A local energy with a node for a sech-type well in two-dimensional hyperbolic space

(a) A particle in two-dimensional hyperbolic space of curvature −1 has H = −∇² + V with V = −60 sech²r + 10 sech⁴r (ħ²/2m = 1), where r is the distance from a fixed point. E₀ < E₁ < … are its levels among radial states. Bound the excited level E₁.
(b) As in (a), with V = −60 sech²r + 16 sech⁴r.

Bounds are rounded outwards (lower ones down, upper ones up). Gaps and percentages come from the rounded numbers as printed.

(a) Here ∇²ψ = ψ″ + ψ′ coth r, with weight sinh r. Put y = sech²r ∈ (0, 1], so that y′ = −2y tanh r, tanh²r = 1 − y and V = 10y² − 60y.

Let ξ = P exp(−∫W dr) have one node. States that vanish at ξ's node form a subspace of codimension one, on which Barta's argument works on each side, so E₁ ≥ inf U with U = Hξ/ξ = V + div W − W² + (2WP′ − ∇²P)/P and div W = W′ + W coth r. W is chosen to cancel the pole, and primes mean d/dr.

Take P = y − 5/6 and W = (9/2) tanh r. Then
  2WP′ − ∇²P = 24y² − 20y = 24y(y − 5/6)
  V + div W − W² = −63/4 − 141y/4 + 10y²
  U = −63/4 − 45y/4 + 10y²
  U + 227/12 = 19/6 − 45y/4 + 10y² = 10(y − 9/16)² + 1/384 ≥ 0
so E₁ ≥ −227/12 > −18.917.

Upper bound. The eigenvalues of H on any two-dimensional subspace, its Ritz values, lie above E₀ and E₁ in turn. Take φ = (sech r)^(9/2) and the orthogonal χ = (y − 4/5)φ. Matrix elements are taken as (g, Hh) = ∫(g′h′ + Vgh). Averaging over the normalized φ², ⟨yⁿ⁺¹⟩/⟨yⁿ⟩ = (n + 4)/(n + 5), so ⟨y⟩ = 4/5, ⟨y²⟩ = 2/3, ⟨y³⟩ = 4/7 and ⟨y⁴⟩ = 1/2. Then
  (φ, Hφ) = ⟨81/4 − 321y/4 + 10y²⟩ = 81/4 − 321/5 + 20/3 = −2237/60
  (φ, Hχ) = ⟨−81/5 + 1869y/20 − 389y²/4 + 10y³⟩ = −81/5 + 1869/25 − 389/6 + 40/7 = −587/1050
  (χ, Hχ) = ⟨324/25 − 2454y/25 + 3829y²/20 − 473y³/4 + 10y⁴⟩ = 324/25 − 9816/125 + 3829/30 − 473/7 + 5 = −2657/5250
  ‖χ‖² = ⟨16/25 − 8y/5 + y²⟩ = 16/25 − 32/25 + 2/3 = 2/75
The Ritz values solve (E + 2237/60)(E + 2657/140) = 344569/29400, so E₀ ≤ −2363/84 − √((961/105)² + 344569/29400) < −37.902 and E₁ ≤ −2363/84 + √((961/105)² + 344569/29400) < −18.359.

So −18.917 ≤ E₁ ≤ −18.359, a gap of 2.9% of the spacing E₁ − E₀ (19.5). Numerically (uncertified) E₁ ≈ −18.3661. On the same scale the lower bound misses it by 2.8%, and the upper by 0.036%.

(b) Put y = sech²r ∈ (0, 1], so that y′ = −2y tanh r, tanh²r = 1 − y and V = 16y² − 60y.

Take P = y − 13/16 and W = (23/6) tanh r. Then
  2WP′ − ∇²P = 64y²/3 − 52y/3 = (64y/3)(y − 13/16)
  V + div W − W² = −391/36 − 1493y/36 + 16y²
  U = −391/36 − 725y/36 + 16y²
  U + 69/4 = 115/18 − 725y/36 + 16y² = 16(y − 5/8)² + (5/36)(1 − y) ≥ 0
so E₁ ≥ −69/4 = −17.25.

Upper bound. Take φ = sech⁴r and the orthogonal χ = (y − 7/9)φ. Averaging over the normalized φ², ⟨yⁿ⁺¹⟩/⟨yⁿ⟩ = (2n + 7)/(2n + 9), so ⟨y⟩ = 7/9, ⟨y²⟩ = 7/11, ⟨y³⟩ = 7/13 and ⟨y⁴⟩ = 7/15. Then
  (φ, Hφ) = ⟨16 − 76y + 16y²⟩ = 16 − 532/9 + 112/11 = −3260/99
  (φ, Hχ) = ⟨−112/9 + 748y/9 − 868y²/9 + 16y³⟩ = −112/9 + 5236/81 − 6076/99 + 112/13 = −6496/11583
  (χ, Hχ) = ⟨784/81 − 6748y/81 + 14284y²/81 − 1088y³/9 + 16y⁴⟩ = 784/81 − 47236/729 + 99988/891 − 7616/117 + 112/15 = −273112/521235
  ‖χ‖² = ⟨49/81 − 14y/9 + y²⟩ = 49/81 − 98/81 + 7/11 = 28/891
The Ritz values solve (E + 3260/99)(E + 9754/585) = 1507072/150579, so E₀ ≤ −17733/715 − √((52303/6435)² + 1507072/150579) < −33.523 and E₁ ≤ −17733/715 + √((52303/6435)² + 1507072/150579) < −16.079.

So −17.250 ≤ E₁ ≤ −16.079, a gap of 6.7% of the spacing E₁ − E₀ (17.4). Numerically (uncertified) E₁ ≈ −16.1039. On the same scale the lower bound misses it by 6.6%, and the upper by 0.14%.